A one-dimensional mixture of three Bose gases with contact repulsion

Spinless particles fill an infinite line, with ħ = 1, total density 1 and pair potentials λc δ(x − x′). We bound the ground-state energy per particle, E, at λ = 0.02, 0.1, 1 and 5.

Species | Density | Mass | c with A | c with B | c with C
A (boson) | 0.1 | 1 | 4 | 3 | 2
B (boson) | 0.7 | 1 | 3 | 5 | 5
C (boson) | 0.2 | 1 | 2 | 5 | 4

Bounds on E and e(γ) are rounded outwards (lower ones down, upper ones up). Gaps come from the printed numbers.

A Lieb–Liniger gas of density n, inverse mass μ and coupling g has the energy density μn³e(γ)/2, with γ = g/(μn). Here e rises from γ at weak coupling to π²/3, and is enclosed from its integral equation, at the unrounded γ. The lowest state of any symmetry is bosonic, so this is a lower bound for any set of species that share μ and g. Split H into such pieces, where the μ's of those that hold a species add to at most its 1/mass, and the g's of those that hold a pair to at most its λc. The pieces' energies add to a lower bound.

λ | Piece | n | μ | g | γ | e(γ) ≥ | Energy
0.02 | ABC | 1 | 0.43 | 0.04 | 0.0930 | 0.08154 | 0.017531
0.02 | AB | 0.8 | 0.18 | 0.02 | 0.139 | 0.1181 | 0.005442
0.02 | BC | 0.9 | 0.39 | 0.04 | 0.114 | 0.09847 | 0.013998
0.02 | A | 0.1 | 0.39 | 0.02 | 0.513 | 0.3738 | 0.000073
So E ≥ 0.03704. Unused coupling: BC 0.02.
0.1 | ABC | 1 | 0.45 | 0.2 | 0.444 | 0.3313 | 0.07454
0.1 | AB | 0.8 | 0.17 | 0.1 | 0.735 | 0.5022 | 0.02186
0.1 | BC | 0.9 | 0.38 | 0.2 | 0.585 | 0.4168 | 0.05773
0.1 | A | 0.1 | 0.38 | 0.1 | 2.63 | 1.250 | 0.00024
So E ≥ 0.1543. Unused coupling: BC 0.1.
1 | ABC | 1 | 0.47 | 2 | 4.26 | 1.635 | 0.3842
1 | AB | 0.8 | 0.14 | 1 | 8.93 | 2.228 | 0.0799
1 | BC | 0.9 | 0.39 | 2 | 5.70 | 1.876 | 0.2667
1 | A | 0.1 | 0.39 | 1 | 25.6 | 2.833 | 0.0006
So E ≥ 0.731. Unused coupling: BC 1.
5 | ABC | 1 | 0.71 | 10 | 14.1 | 2.534 | 0.8996
5 | BC | 0.9 | 0.287 | 10 | 38.7 | 2.975 | 0.3112
5 | A | 0.1 | 0.29 | 10 | 345 | 3.252 | 0.0005
5 | B | 0.7 | 0.003 | 5 | 2380 | 3.284 | 0.0017
So E ≥ 1.213. Unused coupling: AB 5, BC 5.

From above, a group of species shares one Lieb–Liniger wavefunction, with μ averaged over its particles and g over its pairs. Groups that overlap are independent, and add the mean field λc n n′ for each two of their species. Separate domains divide the line; n is then the density inside one, and its energy is weighted by its share.

λ | Group | Domain (share) | n | μ | g | γ | e(γ) ≤ | Energy
0.02 | A | 1 (0.25) | 0.4 | 1 | 0.08 | 0.200 | 0.1647 | 0.001318
0.02 | C | 1 (0.25) | 0.8 | 1 | 0.08 | 0.100 | 0.08724 | 0.005583
0.02 | B | 2 (0.75) | 14/15 | 1 | 0.1 | 0.107 | 0.09301 | 0.028358
Mean field adds 0.003200, so E ≤ 0.03846.
0.1 | A | 1 (0.26) | 5/13 | 1 | 0.4 | 1.04 | 0.6587 | 0.00487
0.1 | C | 1 (0.26) | 10/13 | 1 | 0.4 | 0.520 | 0.3783 | 0.02238
0.1 | B | 2 (0.74) | 35/37 | 1 | 0.5 | 0.529 | 0.3835 | 0.12011
Mean field adds 0.01538, so E ≤ 0.1628.
1 | AC | 1 (0.27) | 10/9 | 1 | 28/9 | 2.80 | 1.2983 | 0.2404
1 | B | 2 (0.73) | 70/73 | 1 | 5 | 5.21 | 1.8038 | 0.5805
So E ≤ 0.821.
5 | AC | 1 (0.29) | 30/29 | 1 | 140/9 | 15.0 | 2.574 | 0.4132
5 | B | 2 (0.71) | 70/71 | 1 | 25 | 25.4 | 2.830 | 0.9628
So E ≤ 1.376.

Method | λ = 0.02 | λ = 0.1 | λ = 1 | λ = 5
E ≥, pieces of one species (0.03 s per λ) | 0.02227 | 0.0891 | 0.365 | 0.520
E ≥, pieces of up to two species (0.05 s) | 0.03375 | 0.1396 | 0.644 | 1.012
E ≥, pieces of up to three species (0.07 s) | 0.03704 | 0.1543 | 0.731 | 1.213
E ≤, all independent | 0.04128 | 0.1842 | 1.316 | 5.271
E ≤, one group | 0.03995 | 0.1691 | 0.846 | 1.392
E ≤, all apart | 0.04107 | 0.1732 | 0.856 | 1.397
E ≤, best grouping | 0.03846 | 0.1628 | 0.821 | 1.376
best gap/upper bound | 3.7% | 5.2% | 11% | 12%